# Completing a square for each off-diagonal term: 4 electrons in 3 orbitals of [F···H···SH]⁻ with H1 1.05 Å from F and 1.72 Å from S

The reacting complex [F···H···SH]⁻, with H1 1.05 Å from F and 1.72 Å from S, in a straight line. We keep 4 electrons in 3 localized RHF/cc-pVDZ orbitals, and freeze the other 24. Filled in the mean field: 1 = σ(H1–F), 2 = σ(H1–S). Empty: 3 = σ*(F–H1–S). Only the repulsion integrals that round to at least 20 millihartree in size are kept, and the mean field of the others is included in h.

H = Σ h_pq E_pq + ½ Σ (pq|rs) (E_pq E_rs − δ_qr E_ps), where E_pq = a†_p↑ a_q↑ + a†_p↓ a_q↓. It is defined by these rounded integrals, in units of 10 millihartree, with h_pq = h_qp and (pq|rs) = (qp|rs) = (rs|pq). Any others are zero.
h11 = −234, h22 = −145, h33 = −113, h12 = −13, h13 = −4, h23 = 17
(11|11) = 95, (11|22) = 31, (11|33) = 65, (22|22) = 54, (22|33) = 41, (33|33) = 62
(13|13) = 15, (23|23) = 7
(11|13) = 16, (11|23) = −12, (22|13) = −6, (22|23) = 3, (33|12) = 2, (33|23) = −9
(12|13) = −3

Proved bounds are rounded outwards, the gaps between them come from the printed numbers, and a number after “at most” is rounded up. Means, estimates and other approximate numbers below are rounded one at a time, so a list of them can miss its exact total in the last digit, and one that shows as zero may just be small. The bounds and gains that are used to compare choices come from unrounded coefficients, so a proof with rounded ones can differ from them. Choices that are combined are tuned again together, so their gains do not simply add.

The aim is to bound the lowest energy E with two up and two down electrons from below, by using the Cauchy–Schwarz inequality to trade every term that moves electrons for terms that only count them.

## A trial state

H is small enough to diagonalize numerically, so we use the ground state and its energy to choose a short trial state, allowing up to nine configurations and 30 determinants in all. For an upper bound, mix these configurations, where |↑2↓⟩ means a†_1↑ a†_2↑ a†_2↓ a†_3↓ acting on the vacuum, and so on:
φ1 = |220⟩
φ2 = |022⟩
φ3 = |202⟩
φ4 = |↑2↓⟩ − |↓2↑⟩
The determinant |220⟩ has the energy −2·234 − 2·145 + 95 + 54 + 4·31 = −485. By the Slater–Condon rules, the lower triangle of ⟨φi|H + 485|φj⟩ is
φ1: 0
φ2: 15, 235
φ3: 7, 0, 178
φ4: 0, −32, 0, 238
Take ψ = 100 φ1 − 6 φ2 − 4 φ3 − φ4. Then ⟨ψ|H + 485|ψ⟩ = −12438 and ⟨ψ|ψ⟩ = 10054, so E ≤ −485 − 12438/10054 ≤ −486.23.

## The terms to pay for

Write a1 = a_1↑ and b1 = a_1↓, x1 = a1†a1 and y1 = b1†b1 for their occupations, x1′ = 1 − x1, and so on. Let D be the part of H that is diagonal in these occupations. The ground state can be taken even or odd under reversing all spins. Then a term and its mirror image have the same mean, so we add their coefficients, and we average over each determinant and its mirror image. Measured from −485, D has the values
|220⟩ 0, |2↑↓⟩ 72, |↑2↓⟩ 104, |↑↓2⟩ 163, |202⟩ 178, |022⟩ 235

The amplitude of a single hop can depend on the other occupations. Wherever the hop can act, we can rewrite it by using x + x′ = 1 and the fixed numbers of electrons: the x′ add up to 1 and the y′ add up to 1. We choose the form whose pieces will be cheapest, which usually means factors that are rarely 1 in ψ:
a2†a1: −26 + 4 x3 + 4 y3 becomes −18 y1′ − 18 y2′ − 22 y3′
a3†a1: −8 + 32 y1 − 12 x2 − 12 y2 becomes −32 y1′ + 12 y2′
a3†a2: 34 − 18 x1 − 24 y1 + 6 y2 − 18 y3 becomes 4 y1′ − 26 y2′ − 2 y3′

The rest of H is then Σ t (X + X†), with these terms.

| term | X | t | 2t ⟨X⟩ in ψ |
| --- | --- | --- | --- |
| 1 | a1†b3†b1a2 | −6 | 0.00 |
| 2 | a1†b3†b1a3 | 15 | 0.00 |
| 3 | a2†b3†b1a1 | −6 | 0.00 |
| 4 | a2†b3†b2a3 | 7 | 0.00 |
| 5 | a3†b3†b1a1 | 15 | −1.79 |
| 6 | a3†b3†b2a2 | 7 | −0.56 |
| 7 | y1′a2†a1 | −18 | 0.00 |
| 8 | y2′a2†a1 | −18 | 0.00 |
| 9 | y3′a2†a1 | −22 | 0.00 |
| 10 | y1′a3†a1 | −32 | −0.04 |
| 11 | y2′a3†a1 | 12 | 0.00 |
| 12 | y1′a3†a2 | 4 | 0.00 |
| 13 | y2′a3†a2 | −26 | 0.00 |
| 14 | y3′a3†a2 | −2 | 0.00 |

## Choosing how to factor each term

If X = ±A†B, and α and β are positive with αβ ≥ t², then
α A†A + β B†B + t (X + X†) = (αA ± tB)†(αA ± tB)/α + (β − t²/α) B†B ≥ 0.
So the term can be traded for −α A†A − β B†B, which is diagonal. In a state where these two have the means p and q, the best ratio is α/β = q/p, and the trade costs 2|t| √(pq). We want the factoring with the smallest pq, among those with at most two fermion operators in each factor. To estimate p and q, use ψ, adding 0.001 to the probability of every determinant, without normalizing again, so that none is free.

Term 2, a1†b3†b1a3:
(b3a1)†(b1a3): ⟨x1y3⟩ ≈ 0.0057 and ⟨x3y1⟩ ≈ 0.0057, which costs about 0.17
−(b1†a1)†(b3†a3): ⟨x1y1′⟩ ≈ 0.002 and ⟨x3y3′⟩ ≈ 0.002, which costs about 0.06
(a3†a1)†(b3†b1): ⟨x1x3′⟩ ≈ 0.9977 and ⟨y1y3′⟩ ≈ 0.9977, which costs about 29.93
(b1†b3)†(a1†a3): ⟨y1′y3⟩ ≈ 0.0067 and ⟨x1′x3⟩ ≈ 0.0067, which costs about 0.20
−(a3†b3)†(a1†b1): ⟨x3′y3⟩ ≈ 0.002 and ⟨x1′y1⟩ ≈ 0.002, which costs about 0.06
(a3†b1†)†(a1†b3†): ⟨x3′y1′⟩ ≈ 0.001 and ⟨x1′y3′⟩ ≈ 0.001, which costs about 0.03
Take (a3†b1†)†(a1†b3†).

Term 5, a3†b3†b1a1:
(b3a3)†(b1a1): ⟨x3y3⟩ ≈ 0.00917 and ⟨x1y1⟩ ≈ 1.00022, which costs about 2.87
−(b1†a3)†(b3†a1): ⟨x3y1′⟩ ≈ 0.0056 and ⟨x1y3′⟩ ≈ 0.9966, which costs about 2.24
(a1†a3)†(b3†b1): ⟨x1′x3⟩ ≈ 0.0067 and ⟨y1y3′⟩ ≈ 0.9977, which costs about 2.45
(b1†b3)†(a3†a1): ⟨y1′y3⟩ ≈ 0.0067 and ⟨x1x3′⟩ ≈ 0.9977, which costs about 2.45
−(a1†b3)†(a3†b1): ⟨x1′y3⟩ ≈ 0.0056 and ⟨x3′y1⟩ ≈ 0.9966, which costs about 2.24
(a1†b1†)†(a3†b3†): ⟨x1′y1′⟩ ≈ 0.0046 and ⟨x3′y3′⟩ ≈ 0.9956, which costs about 2.03
Take (a1†b1†)†(a3†b3†).

Term 6, a3†b3†b2a2:
(b3a3)†(b2a2): ⟨x3y3⟩ ≈ 0.0092 and ⟨x2y2⟩ ≈ 1.0024, which costs about 1.34
−(b2†a3)†(b3†a2): ⟨x3y2′⟩ ≈ 0.0036 and ⟨x2y3′⟩ ≈ 0.9967, which costs about 0.84
(a2†a3)†(b3†b2): ⟨x2′x3⟩ ≈ 0.0046 and ⟨y2y3′⟩ ≈ 0.9977, which costs about 0.95
(b2†b3)†(a3†a2): ⟨y2′y3⟩ ≈ 0.0046 and ⟨x2x3′⟩ ≈ 0.9977, which costs about 0.95
−(a2†b3)†(a3†b2): ⟨x2′y3⟩ ≈ 0.0036 and ⟨x3′y2⟩ ≈ 0.9967, which costs about 0.84
(a2†b2†)†(a3†b3†): ⟨x2′y2′⟩ ≈ 0.0026 and ⟨x3′y3′⟩ ≈ 0.9956, which costs about 0.71
Take (a2†b2†)†(a3†b3†).

Term 9, y3′a2†a1:
(b3†a2)†(b3†a1): ⟨x2y3′⟩ ≈ 0.9967 and ⟨x1y3′⟩ ≈ 0.9966, which costs about 43.85
−(a1†b3†)†(a2†b3†): ⟨x1′y3′⟩ ≈ 0.0011 and ⟨x2′y3′⟩ ≈ 0.0010, which costs about 0.05
(y3′)†(a2†a1): ⟨y3′⟩ ≈ 0.9977 and ⟨x1x2′⟩ ≈ 0.0046, which costs about 2.98
(a1†a2)†(y3′): ⟨x1′x2⟩ ≈ 0.00668 and ⟨y3′⟩ ≈ 0.99773, which costs about 3.59
Take −(a1†b3†)†(a2†b3†).

Term 10, y1′a3†a1:
(b1†a3)†(b1†a1): ⟨x3y1′⟩ ≈ 0.006 and ⟨x1y1′⟩ ≈ 0.002, which costs about 0.22
−(a1†b1†)†(a3†b1†): ⟨x1′y1′⟩ ≈ 0.005 and ⟨x3′y1′⟩ ≈ 0.001, which costs about 0.14
(y1′)†(a3†a1): ⟨y1′⟩ ≈ 0.00668 and ⟨x1x3′⟩ ≈ 0.99773, which costs about 5.22
(a1†a3)†(y1′): ⟨x1′x3⟩ ≈ 0.0067 and ⟨y1′⟩ ≈ 0.0067, which costs about 0.43
Take −(a1†b1†)†(a3†b1†).

## Balancing the squares

Factor the other terms by the same rule. The bound will be the lowest value of what is left of D, so no determinant may be lowered too far. Each proof is tuned with a small margin for rounding and a slight preference for small α and β, which can lower its bound a little. With the ratios that suit ψ, |022⟩ would be left at about −13.0. Shifting the ratios numerically, to make the lowest value as high as possible, gives these.

| term | t | X | α A†A | β B†B | slack in ψ |
| --- | --- | --- | --- | --- | --- |
| 1 | −6 | (a2†b1†)†(a1†b3†) | 9.71 x2′y1′ | 3.71 x1′y3′ | 0.00 |
| 2 | 15 | (a3†b1†)†(a1†b3†) | 15 x3′y1′ | 15 x1′y3′ | 0.01 |
| 3 | −6 | (a1†b1†)†(a2†b3†) | 2.73 x1′y1′ | 13.2 x2′y3′ | 0.01 |
| 4 | 7 | (a3†b2†)†(a2†b3†) | 7 x3′y2′ | 7 x2′y3′ | 0.00 |
| 5 | 15 | (a1†b1†)†(a3†b3†) | 222 x1′y1′ | 1.02 x3′y3′ | 0.02 |
| 6 | 7 | (a2†b2†)†(a3†b3†) | 156 x2′y2′ | 0.32 x3′y3′ | 0.01 |
| 7 | −18 | −(a1†b1†)†(a2†b1†) | 2.7 x1′y1′ | 120 x2′y1′ | 0.01 |
| 8 | −18 | −(a1†b2†)†(a2†b2†) | 79.9 x1′y2′ | 4.06 x2′y2′ | 0.01 |
| 9 | −22 | −(a1†b3†)†(a2†b3†) | 41.3 x1′y3′ | 11.72 x2′y3′ | 0.00 |
| 10 | −32 | −(a1†b1†)†(a3†b1†) | 7.76 x1′y1′ | 132 x3′y1′ | 0.00 |
| 11 | 12 | −(a1†b2†)†(a3†b2†) | 36.5 x1′y2′ | 3.95 x3′y2′ | 0.00 |
| 12 | 4 | −(a2†b1†)†(a3†b1†) | 6.47 x2′y1′ | 2.48 x3′y1′ | 0.00 |
| 13 | −26 | −(a2†b2†)†(a3†b2†) | 17.84 x2′y2′ | 37.9 x3′y2′ | 0.03 |
| 14 | −2 | −(a2†b3†)†(a3†b3†) | 65 x2′y3′ | 0.07 x3′y3′ | 0.07 |

What is left of D is
|220⟩ −1.41, |2↑↓⟩ −0.885, |↑2↓⟩ −0.745, |↑↓2⟩ 36.71, |202⟩ 0.1, |022⟩ −0.19
Its lowest value gives E ≥ −485 − 1.41 = −486.41. That is at most 0.18 below the upper bound. The slacks in the table account for 0.17, and determinants that are left above the lowest for 0.01.

## Looking for better squares

No ratios can do much better with these squares, because they can't rule out a mixture of determinants with about these probabilities, each including its mirror image, in which the terms lower the energy by as much as the squares allow:
|220⟩ 0.991, |2↑↓⟩ 0.0018, |↑2↓⟩ 0.00050, |↑↓2⟩ 0.00012, |202⟩ 0.0019, |022⟩ 0.0044
These are rounded, and any under 0.000001 are left out, so they may not add up to exactly 1.

A new square can help only if it rules that mixture out.
- Another factoring can help only if its pq is smaller for the mixture.
- Putting 1 = a†a + aa† between A† and B, for any spin orbital, gives factors with one more fermion operator, which lower fewer determinants.
- A square of two products lets its term lower the energy, whatever its sign in ψ. If the term doesn't really lower the energy, add a third product that cancels the other two on ψ. Its cross terms change other terms' coefficients.

For each term, we scan all the other factorings, and all the ways to insert 1 just once in its present factoring, to find which cost least for the mixture. We also scan the terms' factors for a third product that cancels well. The candidates are the most promising few of each kind, judged by their costs and by the terms' signs in ψ.

With the best unrounded ratios, the squares so far give about −486.37. Here are the candidates that the scan picks, with costs from the unrounded probabilities, and each with the rise from that when all the ratios are balanced again (computed, not proved).
1. Square a1†b1† − a2†b3† + 0.06 a3†b3† for term 3. That term's full cost for the mixture is 0.02, and it contributes 0.00 in ψ. Rise: 0.00.
2. Factor some of term 4 as −(b2†a2)†(b3†a3). Its cost for the mixture goes from 0.01 to 0.01. Rise: 0.00.
3. Square a1†b3† + a2†b3† + 0.17 a1†b1† for term 9. That term's full cost for the mixture is 0.02, and it contributes 0.00 in ψ. Rise: 0.00.
4. Factor some of term 13 as (b2†a3)†(b2†a2). Its cost for the mixture goes from 0.07 to 0.07. Rise: 0.00.
5. Square a2†b2† + a3†b2† + 0.04 a3†b3† for term 13. That term's full cost for the mixture is 0.07, and it contributes 0.00 in ψ. Rise: 0.08.
We add them in turn, largest rise first, and keep up to four that each gain more than 0.03 plus 6% of the gap to the upper bound, both alone and on top of those already kept. If together they close less than 15% of that gap, we keep none.
Take candidate 5, for a bound of about −486.29.

We scan again, and try five candidates, but none adds enough to keep. The best would raise the bound by about 0.01 (computed, not proved).

## The improved proof

With |A|² = A†A, subtract
26|a2†b2† + a3†b2† + 0.04 a3†b3†|², which takes 26 x2′y2′ + 26 x3′y2′ + 0.0416 x3′y3′ from D
That leaves t = 5.96 for term 6, t = 0 for term 13 and t = −0.96 for term 14.

| term | t | X | α A†A | β B†B | slack in ψ |
| --- | --- | --- | --- | --- | --- |
| 1 | −6 | (a2†b1†)†(a1†b3†) | 8.68 x2′y1′ | 4.15 x1′y3′ | 0.00 |
| 2 | 15 | (a3†b1†)†(a1†b3†) | 15 x3′y1′ | 15 x1′y3′ | 0.01 |
| 3 | −6 | (a1†b1†)†(a2†b3†) | 1.53 x1′y1′ | 23.6 x2′y3′ | 0.01 |
| 4 | 7 | (a3†b2†)†(a2†b3†) | 7 x3′y2′ | 7 x2′y3′ | 0.00 |
| 5 | 15 | (a1†b1†)†(a3†b3†) | 224 x1′y1′ | 1.01 x3′y3′ | 0.02 |
| 6 | 5.96 | (a2†b2†)†(a3†b3†) | 148 x2′y2′ | 0.25 x3′y3′ | 0.01 |
| 7 | −18 | −(a1†b1†)†(a2†b1†) | 2.73 x1′y1′ | 119 x2′y1′ | 0.01 |
| 8 | −18 | −(a1†b2†)†(a2†b2†) | 72.1 x1′y2′ | 4.5 x2′y2′ | 0.01 |
| 9 | −22 | −(a1†b3†)†(a2†b3†) | 25.7 x1′y3′ | 18.84 x2′y3′ | 0.00 |
| 10 | −32 | −(a1†b1†)†(a3†b1†) | 6.97 x1′y1′ | 147 x3′y1′ | 0.00 |
| 11 | 12 | −(a1†b2†)†(a3†b2†) | 20.2 x1′y2′ | 7.13 x3′y2′ | 0.00 |
| 12 | 4 | −(a2†b1†)†(a3†b1†) | 5.78 x2′y1′ | 2.77 x3′y1′ | 0.00 |
| 14 | −0.96 | −(a2†b3†)†(a3†b3†) | 56 x2′y3′ | 0.02 x3′y3′ | 0.02 |

What is left of D is
|220⟩ −1.3216, |2↑↓⟩ −0.785, |↑2↓⟩ −0.81, |↑↓2⟩ 50.12, |202⟩ −0.5, |022⟩ −0.23
Its lowest value gives E ≥ −485 − 1.3216 = −486.3216. That is at most 0.10 below the upper bound. The slacks in the table account for 0.09, the squares of three products for 0.00, and determinants that are left above the lowest for 0.01.

## Result

So, rounding outwards, −486.33 ≤ E ≤ −486.23 is proved for this Hamiltonian. The window is 0.10 wide (about 1.0 millihartree), against the 1.23 by which the upper bound lies below the lowest determinant. Diagonalizing in floating point gives E ≈ −486.27, which isn't part of the proof.

# The same method for 4 electrons in 3 orbitals of [F···H···SH]⁻ with H1 1.16 Å from F and 1.56 Å from S

The reacting complex [F···H···SH]⁻, with H1 1.16 Å from F and 1.56 Å from S, in a straight line. We keep 4 electrons in 3 localized RHF/cc-pVDZ orbitals, and freeze the other 24. Filled in the mean field: 1 = σ(H1–F), 2 = σ(H1–S). Empty: 3 = σ*(F–H1–S). Only the repulsion integrals that round to at least 30 millihartree in size are kept, and the mean field of the others is included in h.

H = Σ h_pq E_pq + ½ Σ (pq|rs) (E_pq E_rs − δ_qr E_ps), where E_pq = a†_p↑ a_q↑ + a†_p↓ a_q↓. It is defined by these rounded integrals, in units of 10 millihartree, with h_pq = h_qp and (pq|rs) = (qp|rs) = (rs|pq). Any others are zero.
h11 = −222, h22 = −157, h33 = −112, h12 = −15, h13 = −3, h23 = 21
(11|11) = 93, (11|22) = 33, (11|33) = 59, (22|22) = 57, (22|33) = 46, (33|33) = 60
(13|13) = 14, (23|23) = 9
(11|13) = 16, (11|23) = −12, (22|13) = −7, (33|12) = 3, (33|23) = −10
(12|13) = −3

The aim is to bound the lowest energy E with two up and two down electrons from below, by using the Cauchy–Schwarz inequality to trade every term that moves electrons for terms that only count them.

## A trial state

H is small enough to diagonalize numerically, so we use the ground state and its energy to choose a short trial state, allowing up to nine configurations and 30 determinants in all. For an upper bound, mix these configurations, where |220⟩ means a†_1↑ a†_1↓ a†_2↑ a†_2↓ acting on the vacuum, and so on:
φ1 = |220⟩
φ2 = |022⟩
φ3 = |202⟩
The determinant |220⟩ has the energy −2·222 − 2·157 + 93 + 57 + 4·33 = −476. By the Slater–Condon rules, the lower triangle of ⟨φi|H + 476|φj⟩ is
φ1: 0
φ2: 14, 221
φ3: 9, 0, 169
Take ψ = 100 φ1 − 6 φ2 − 5 φ3. Then ⟨ψ|H + 476|ψ⟩ = −13619 and ⟨ψ|ψ⟩ = 10061, so E ≤ −476 − 13619/10061 ≤ −477.35.

## The terms to pay for

The ground state can be taken even or odd under reversing all spins. Then a term and its mirror image have the same mean, so we add their coefficients, and we average over each determinant and its mirror image. Measured from −476, D has the values
|220⟩ 0, |2↑↓⟩ 72, |↑2↓⟩ 93, |↑↓2⟩ 153, |202⟩ 169, |022⟩ 221

The amplitude of a single hop can depend on the other occupations. Wherever the hop can act, we can rewrite it by using x + x′ = 1 and the fixed numbers of electrons: the x′ add up to 1 and the y′ add up to 1. We choose the form whose pieces will be cheapest, which usually means factors that are rarely 1 in ψ:
a2†a1: −30 + 6 x3 + 6 y3 becomes −18 y1′ − 18 y2′ − 24 y3′
a3†a1: −6 + 32 y1 − 14 x2 − 14 y2 becomes −34 y1′ + 12 y2′ − 2 y3′
a3†a2: 42 − 18 x1 − 24 y1 − 20 y3 becomes 4 y1′ − 20 y2′

The rest of H is then Σ t (X + X†), with these terms.

| term | X | t | 2t ⟨X⟩ in ψ |
| --- | --- | --- | --- |
| 1 | a1†b3†b1a2 | −6 | 0.00 |
| 2 | a1†b3†b1a3 | 14 | 0.00 |
| 3 | a2†b3†b1a1 | −6 | 0.00 |
| 4 | a2†b3†b2a3 | 9 | 0.00 |
| 5 | a3†b3†b1a1 | 14 | −1.67 |
| 6 | a3†b3†b2a2 | 9 | −0.89 |
| 7 | y1′a2†a1 | −18 | 0.00 |
| 8 | y2′a2†a1 | −18 | 0.00 |
| 9 | y3′a2†a1 | −24 | 0.00 |
| 10 | y1′a3†a1 | −34 | 0.00 |
| 11 | y2′a3†a1 | 12 | 0.00 |
| 12 | y3′a3†a1 | −2 | 0.00 |
| 13 | y1′a3†a2 | 4 | 0.00 |
| 14 | y2′a3†a2 | −20 | 0.00 |

## Choosing how to factor each term

Term 2, a1†b3†b1a3:
(b3a1)†(b1a3): ⟨x1y3⟩ ≈ 0.0065 and ⟨x3y1⟩ ≈ 0.0065, which costs about 0.18
−(b1†a1)†(b3†a3): ⟨x1y1′⟩ ≈ 0.002 and ⟨x3y3′⟩ ≈ 0.002, which costs about 0.06
(a3†a1)†(b3†b1): ⟨x1x3′⟩ ≈ 0.9969 and ⟨y1y3′⟩ ≈ 0.9969, which costs about 27.91
(b1†b3)†(a1†a3): ⟨y1′y3⟩ ≈ 0.0066 and ⟨x1′x3⟩ ≈ 0.0066, which costs about 0.18
−(a3†b3)†(a1†b1): ⟨x3′y3⟩ ≈ 0.002 and ⟨x1′y1⟩ ≈ 0.002, which costs about 0.06
(a3†b1†)†(a1†b3†): ⟨x3′y1′⟩ ≈ 0.001 and ⟨x1′y3′⟩ ≈ 0.001, which costs about 0.03
Take (a3†b1†)†(a1†b3†).

Term 5, a3†b3†b1a1:
(b3a3)†(b1a1): ⟨x3y3⟩ ≈ 0.0101 and ⟨x1y1⟩ ≈ 1.0004, which costs about 2.81
−(b1†a3)†(b3†a1): ⟨x3y1′⟩ ≈ 0.0056 and ⟨x1y3′⟩ ≈ 0.9959, which costs about 2.09
(a1†a3)†(b3†b1): ⟨x1′x3⟩ ≈ 0.0066 and ⟨y1y3′⟩ ≈ 0.9969, which costs about 2.27
(b1†b3)†(a3†a1): ⟨y1′y3⟩ ≈ 0.0066 and ⟨x1x3′⟩ ≈ 0.9969, which costs about 2.27
−(a1†b3)†(a3†b1): ⟨x1′y3⟩ ≈ 0.0056 and ⟨x3′y1⟩ ≈ 0.9959, which costs about 2.09
(a1†b1†)†(a3†b3†): ⟨x1′y1′⟩ ≈ 0.0046 and ⟨x3′y3′⟩ ≈ 0.9949, which costs about 1.89
Take (a1†b1†)†(a3†b3†).

Term 6, a3†b3†b2a2:
(b3a3)†(b2a2): ⟨x3y3⟩ ≈ 0.0101 and ⟨x2y2⟩ ≈ 1.0015, which costs about 1.81
−(b2†a3)†(b3†a2): ⟨x3y2′⟩ ≈ 0.0045 and ⟨x2y3′⟩ ≈ 0.9959, which costs about 1.20
(a2†a3)†(b3†b2): ⟨x2′x3⟩ ≈ 0.0055 and ⟨y2y3′⟩ ≈ 0.9969, which costs about 1.33
(b2†b3)†(a3†a2): ⟨y2′y3⟩ ≈ 0.0055 and ⟨x2x3′⟩ ≈ 0.9969, which costs about 1.33
−(a2†b3)†(a3†b2): ⟨x2′y3⟩ ≈ 0.0045 and ⟨x3′y2⟩ ≈ 0.9959, which costs about 1.20
(a2†b2†)†(a3†b3†): ⟨x2′y2′⟩ ≈ 0.0035 and ⟨x3′y3′⟩ ≈ 0.9949, which costs about 1.06
Take (a2†b2†)†(a3†b3†).

Term 9, y3′a2†a1:
(b3†a2)†(b3†a1): ⟨x2y3′⟩ ≈ 0.9959 and ⟨x1y3′⟩ ≈ 0.9959, which costs about 47.80
−(a1†b3†)†(a2†b3†): ⟨x1′y3′⟩ ≈ 0.001 and ⟨x2′y3′⟩ ≈ 0.001, which costs about 0.05
(y3′)†(a2†a1): ⟨y3′⟩ ≈ 0.9969 and ⟨x1x2′⟩ ≈ 0.0055, which costs about 3.55
(a1†a2)†(y3′): ⟨x1′x2⟩ ≈ 0.0066 and ⟨y3′⟩ ≈ 0.9969, which costs about 3.89
Take −(a1†b3†)†(a2†b3†).

Term 10, y1′a3†a1:
(b1†a3)†(b1†a1): ⟨x3y1′⟩ ≈ 0.0056 and ⟨x1y1′⟩ ≈ 0.0020, which costs about 0.23
−(a1†b1†)†(a3†b1†): ⟨x1′y1′⟩ ≈ 0.005 and ⟨x3′y1′⟩ ≈ 0.001, which costs about 0.15
(y1′)†(a3†a1): ⟨y1′⟩ ≈ 0.00658 and ⟨x1x3′⟩ ≈ 0.99694, which costs about 5.51
(a1†a3)†(y1′): ⟨x1′x3⟩ ≈ 0.0066 and ⟨y1′⟩ ≈ 0.0066, which costs about 0.45
Take −(a1†b1†)†(a3†b1†).

## Balancing the squares

Factor the other terms by the same rule. With the ratios that suit ψ, |022⟩ would be left at about −12.5. Shifting the ratios numerically, to make the lowest value as high as possible, gives these.

| term | t | X | α A†A | β B†B | slack in ψ |
| --- | --- | --- | --- | --- | --- |
| 1 | −6 | (a2†b1†)†(a1†b3†) | 18.2 x2′y1′ | 1.98 x1′y3′ | 0.00 |
| 2 | 14 | (a3†b1†)†(a1†b3†) | 14 x3′y1′ | 14 x1′y3′ | 0.00 |
| 3 | −6 | (a1†b1†)†(a2†b3†) | 1.62 x1′y1′ | 22.3 x2′y3′ | 0.01 |
| 4 | 9 | (a3†b2†)†(a2†b3†) | 9 x3′y2′ | 9 x2′y3′ | 0.00 |
| 5 | 14 | (a1†b1†)†(a3†b3†) | 202 x1′y1′ | 0.98 x3′y3′ | 0.03 |
| 6 | 9 | (a2†b2†)†(a3†b3†) | 160 x2′y2′ | 0.51 x3′y3′ | 0.01 |
| 7 | −18 | −(a1†b1†)†(a2†b1†) | 2.64 x1′y1′ | 123 x2′y1′ | 0.01 |
| 8 | −18 | −(a1†b2†)†(a2†b2†) | 100 x1′y2′ | 3.24 x2′y2′ | 0.01 |
| 9 | −24 | −(a1†b3†)†(a2†b3†) | 14.66 x1′y3′ | 39.3 x2′y3′ | 0.00 |
| 10 | −34 | −(a1†b1†)†(a3†b1†) | 15.02 x1′y1′ | 77 x3′y1′ | 0.05 |
| 11 | 12 | −(a1†b2†)†(a3†b2†) | 22.1 x1′y2′ | 6.52 x3′y2′ | 0.00 |
| 12 | −2 | −(a1†b3†)†(a3†b3†) | 65 x1′y3′ | 0.07 x3′y3′ | 0.07 |
| 13 | 4 | −(a2†b1†)†(a3†b1†) | 12.1 x2′y1′ | 1.33 x3′y1′ | 0.00 |
| 14 | −20 | −(a2†b2†)†(a3†b2†) | 6.63 x2′y2′ | 60.4 x3′y2′ | 0.02 |

What is left of D is
|220⟩ −1.56, |2↑↓⟩ −1.26, |↑2↓⟩ −0.985, |↑↓2⟩ 15.3, |202⟩ −0.87, |022⟩ −0.28
Its lowest value gives E ≥ −476 − 1.56 = −477.56. That is at most 0.21 below the upper bound. The slacks in the table account for 0.21, and determinants that are left above the lowest for 0.01. Rounding accounts for the remaining −0.01.

## Looking for better squares

No ratios can do much better with these squares, because they can't rule out a mixture of determinants with about these probabilities, each including its mirror image, in which the terms lower the energy by as much as the squares allow:
|220⟩ 0.990, |2↑↓⟩ 0.00066, |↑2↓⟩ 0.0018, |↑↓2⟩ 0.00016, |202⟩ 0.0031, |022⟩ 0.0047
These are rounded, and any under 0.000001 are left out, so they may not add up to exactly 1.

With the best unrounded ratios, the squares so far give about −477.53. Here are the candidates that the scan picks, with costs from the unrounded probabilities, and each with the rise from that when all the ratios are balanced again (computed, not proved).
1. Factor some of term 2 as −(b1†a1)†(b3†a3). Its cost for the mixture goes from 0.03 to 0.03. Rise: 0.00.
2. Square a1†b1† + a3†b1† + 0.06 a3†b3† for term 10. That term's full cost for the mixture is 0.14, and it contributes 0.00 in ψ. Rise: 0.14.
3. Factor some of term 14 as (b2†a3)†(b2†a2). Its cost for the mixture goes from 0.04 to 0.05. Rise: 0.00.
Take candidate 2, for a bound of about −477.39.

We scan again, and try two candidates, but none raises the bound by as much as 0.01 (computed, not proved).

## The improved proof

With |A|² = A†A, subtract
34|a1†b1† + a3†b1† + 0.06 a3†b3†|², which takes 34 x1′y1′ + 34 x3′y1′ + 0.1224 x3′y3′ from D
That leaves t = 11.96 for term 5, t = 0 for term 10 and t = 0.04 for term 12.

| term | t | X | α A†A | β B†B | slack in ψ |
| --- | --- | --- | --- | --- | --- |
| 1 | −6 | (a2†b1†)†(a1†b3†) | 6 x2′y1′ | 6 x1′y3′ | 0.00 |
| 2 | 14 | (a3†b1†)†(a1†b3†) | 14 x3′y1′ | 14 x1′y3′ | 0.00 |
| 3 | −6 | (a1†b1†)†(a2†b3†) | 1.35 x1′y1′ | 26.8 x2′y3′ | 0.00 |
| 4 | 9 | (a3†b2†)†(a2†b3†) | 9 x3′y2′ | 9 x2′y3′ | 0.00 |
| 5 | 11.96 | (a1†b1†)†(a3†b3†) | 183 x1′y1′ | 0.79 x3′y3′ | 0.01 |
| 6 | 9 | (a2†b2†)†(a3†b3†) | 161 x2′y2′ | 0.51 x3′y3′ | 0.01 |
| 7 | −18 | −(a1†b1†)†(a2†b1†) | 2.8 x1′y1′ | 116 x2′y1′ | 0.01 |
| 8 | −18 | −(a1†b2†)†(a2†b2†) | 99.9 x1′y2′ | 3.25 x2′y2′ | 0.01 |
| 9 | −24 | −(a1†b3†)†(a2†b3†) | 34.7 x1′y3′ | 16.6 x2′y3′ | 0.00 |
| 11 | 12 | −(a1†b2†)†(a3†b2†) | 17.3 x1′y2′ | 8.33 x3′y2′ | 0.00 |
| 12 | 0.04 | −(a1†b3†)†(a3†b3†) | 3.9 x1′y3′ | 0.01 x3′y3′ | 0.01 |
| 13 | 4 | −(a2†b1†)†(a3†b1†) | 4 x2′y1′ | 4 x3′y1′ | 0.00 |
| 14 | −20 | −(a2†b2†)†(a3†b2†) | 5.23 x2′y2′ | 76.6 x3′y2′ | 0.01 |

What is left of D is
|220⟩ −1.4324, |2↑↓⟩ −1.165, |↑2↓⟩ 37.7, |↑↓2⟩ 31.4, |202⟩ −0.48, |022⟩ −0.15
Its lowest value gives E ≥ −476 − 1.4324 = −477.4324. That is at most 0.09 below the upper bound. The slacks in the table account for 0.06, the squares of three products for 0.00, and determinants that are left above the lowest for 0.01. Rounding accounts for the remaining 0.02.

## Result

So, rounding outwards, −477.44 ≤ E ≤ −477.35 is proved for this Hamiltonian. The window is 0.09 wide (about 0.90 millihartree), against the 1.35 by which the upper bound lies below the lowest determinant. Diagonalizing in floating point gives E ≈ −477.37, which isn't part of the proof.